A trapped atom with Weyl spin–orbit coupling

A spin-½ particle in three continuum dimensions has H = ½p² + ½r² + 1.5σ·p + ½σ·L, with Pauli matrices σ and ħ = m = 1. Enclose E, the lowest level of total angular momentum J = 1/2.

Bounds, including intermediate ones, are rounded outwards (lower ones down, upper ones up). Relative gaps come from the printed numbers.

The oscillator states (n, ℓ) in this sector have ℓ = 0 or 1, and energy 2n + ℓ + 3/2. On them σ·L = 0 and −2. The term in σ·p joins (n, 0) to (n, 1), with the squared element 2.25(n + 3/2), and (n, 1) to (n + 1, 0), with 2.25(n + 1). The sector is a chain with energies aᵢ and bonds bᵢ from i to i + 1:
i | n, ℓ | aᵢ | bᵢ²
0 | 0, 0 | 1.5 | 3.375
1 | 0, 1 | 1.5 | 2.25
2 | 1, 0 | 3.5 | 5.625
3 | 1, 1 | 3.5 | 4.5
4 | 2, 0 | 5.5 | 7.875
5 | 2, 1 | 5.5 | 6.75
6 | 3, 0 | 7.5 | 81/8
7 | 3, 1 | 7.5 | 9
8 | 4, 0 | 9.5 | 99/8
9 | 4, 1 | 9.5 | 11.25
10 | 5, 0 | 11.5 | 14.625
11 | 5, 1 | 11.5 | 13.5

Cutting the chain gives upper bounds. For lower bounds, Cauchy–Schwarz trades each bond b of the tail for shifts −w and −b²/w of its two sites. If the tail then stays above ε, there are at most as many levels below ε as negative pivots dᵢ = aᵢ − ε − bᵢ²/dᵢ₊₁.

Keep 5 sites, with w alternating between 1.6 and 1.2 from b₄ on. Site 5 becomes 5.5 − 1.2 − 7.875/1.6 ≥ −0.622, and site 6 becomes 7.5 − 1.6 − 6.75/1.2 ≥ 0.275. Every two sites these rise by 0.59 and 0.13. At ε = −0.813:
  d₄ = 6.313 − 1.6 ≈ 4.713
  d₃ = 4.313 − 4.5/4.713 ≈ 3.358
  d₂ = 4.313 − 5.625/3.358 ≈ 2.638
  d₁ = 2.313 − 2.25/2.638 ≈ 1.46008
  d₀ = 2.313 − 3.375/1.46008 ≈ 0.0015
With no negative pivots, E ≥ −0.813. The plain cut at ε = −0.795 has
  d₄ = 6.295
  d₃ = 4.295 − 4.5/6.295 ≈ 3.58015
  d₂ = 4.295 − 5.625/3.58015 ≈ 2.72384
  d₁ = 2.295 − 2.25/2.72384 ≈ 1.46896
  d₀ = 2.295 − 3.375/1.46896 ≈ −0.0025
With one negative pivot, E ≤ −0.795.

Keep 10 sites, with w alternating between 1.2 and 1.4 from b₉ on. Site 10 becomes 11.5 − 1.4 − 11.25/1.2 ≥ 0.7250000, and site 11 becomes 11.5 − 1.2 − 14.625/1.4 ≥ −0.1464286. Every two sites these rise by 0.13 and 0.39. At ε = −0.8107385:
  d₉ = 10.3107385 − 1.2 ≈ 9.11074
  d₈ = 10.3107385 − (99/8)/9.11074 ≈ 8.952451
  d₇ = 8.3107385 − 9/8.952451 ≈ 7.3054272
  d₆ = 8.3107385 − (81/8)/7.3054272 ≈ 6.9247826
  d₅ = 6.3107385 − 6.75/6.9247826 ≈ 5.33597866
  d₄ = 6.3107385 − 7.875/5.33597866 ≈ 4.83490801
  d₃ = 4.3107385 − 4.5/4.83490801 ≈ 3.380007245
  d₂ = 4.3107385 − 5.625/3.380007245 ≈ 2.646540884
  d₁ = 2.3107385 − 2.25/2.646540884 ≈ 1.460572151
  d₀ = 2.3107385 − 3.375/1.460572151 ≈ 0.00000021
With no negative pivots, E ≥ −0.8107385. The plain cut at ε = −0.8107366 has
  d₉ = 10.3107366
  d₈ = 10.3107366 − (99/8)/10.3107366 ≈ 9.11053137
  d₇ = 8.3107366 − 9/9.11053137 ≈ 7.32286886
  d₆ = 8.3107366 − (81/8)/7.32286886 ≈ 6.92808177
  d₅ = 6.3107366 − 6.75/6.92808177 ≈ 5.33644094
  d₄ = 6.3107366 − 7.875/5.33644094 ≈ 4.835033957
  d₃ = 4.3107366 − 4.5/4.835033957 ≈ 3.380029589
  d₂ = 4.3107366 − 5.625/3.380029589 ≈ 2.646549985
  d₁ = 2.3107366 − 2.25/2.646549985 ≈ 1.460573175
  d₀ = 2.3107366 − 3.375/1.460573175 ≈ −0.000000074
With one negative pivot, E ≤ −0.8107366.

In exact arithmetic, with gaps relative to the oscillator energy 1:
sites | first w | lower | upper | relative gap | seconds
1 | 2.5 | −1.1 | 1.6 | 2.7 | 0.03
2 | 1.2 | −1.04 | −0.33 | 0.71 | 0.03
3 | 1.8 | −0.84 | −0.62 | 0.22 | 0.04
4 | 1.2 | −0.834 | −0.759 | 0.075 | 0.04
5 | 1.6 | −0.813 | −0.795 | 0.018 | 0.04
6 | 1.2 | −0.8117 | −0.8076 | 0.0041 | 0.04
8 | 1.2 | −0.81076 | −0.81064 | 1.2e-4 | 0.04
10 | 1.2 | −0.8107385 | −0.8107366 | 1.9e-6 | 0.04
12 | 1.2 | −0.810738137 | −0.810738117 | 2.0e-8 | 0.03

The eigenstate's weights on sites 0 to 9 are about 0.2938, 0.4647, 0.1493, 0.0735, 0.0141, 0.0039, 5.5e-4, 1.0e-4, 1.2e-5 and 1.7e-6 (uncertified).

The lowest level at four values of J:
J | without σ·p | lower | upper
1/2 | 1.5 | −0.81074 | −0.81073
3/2 | 2 | −0.37648 | −0.37647
5/2 | 2.5 | 0.09576 | 0.09577
7/2 | 3 | 0.58453 | 0.58454
Of these, J = 1/2 is the lowest.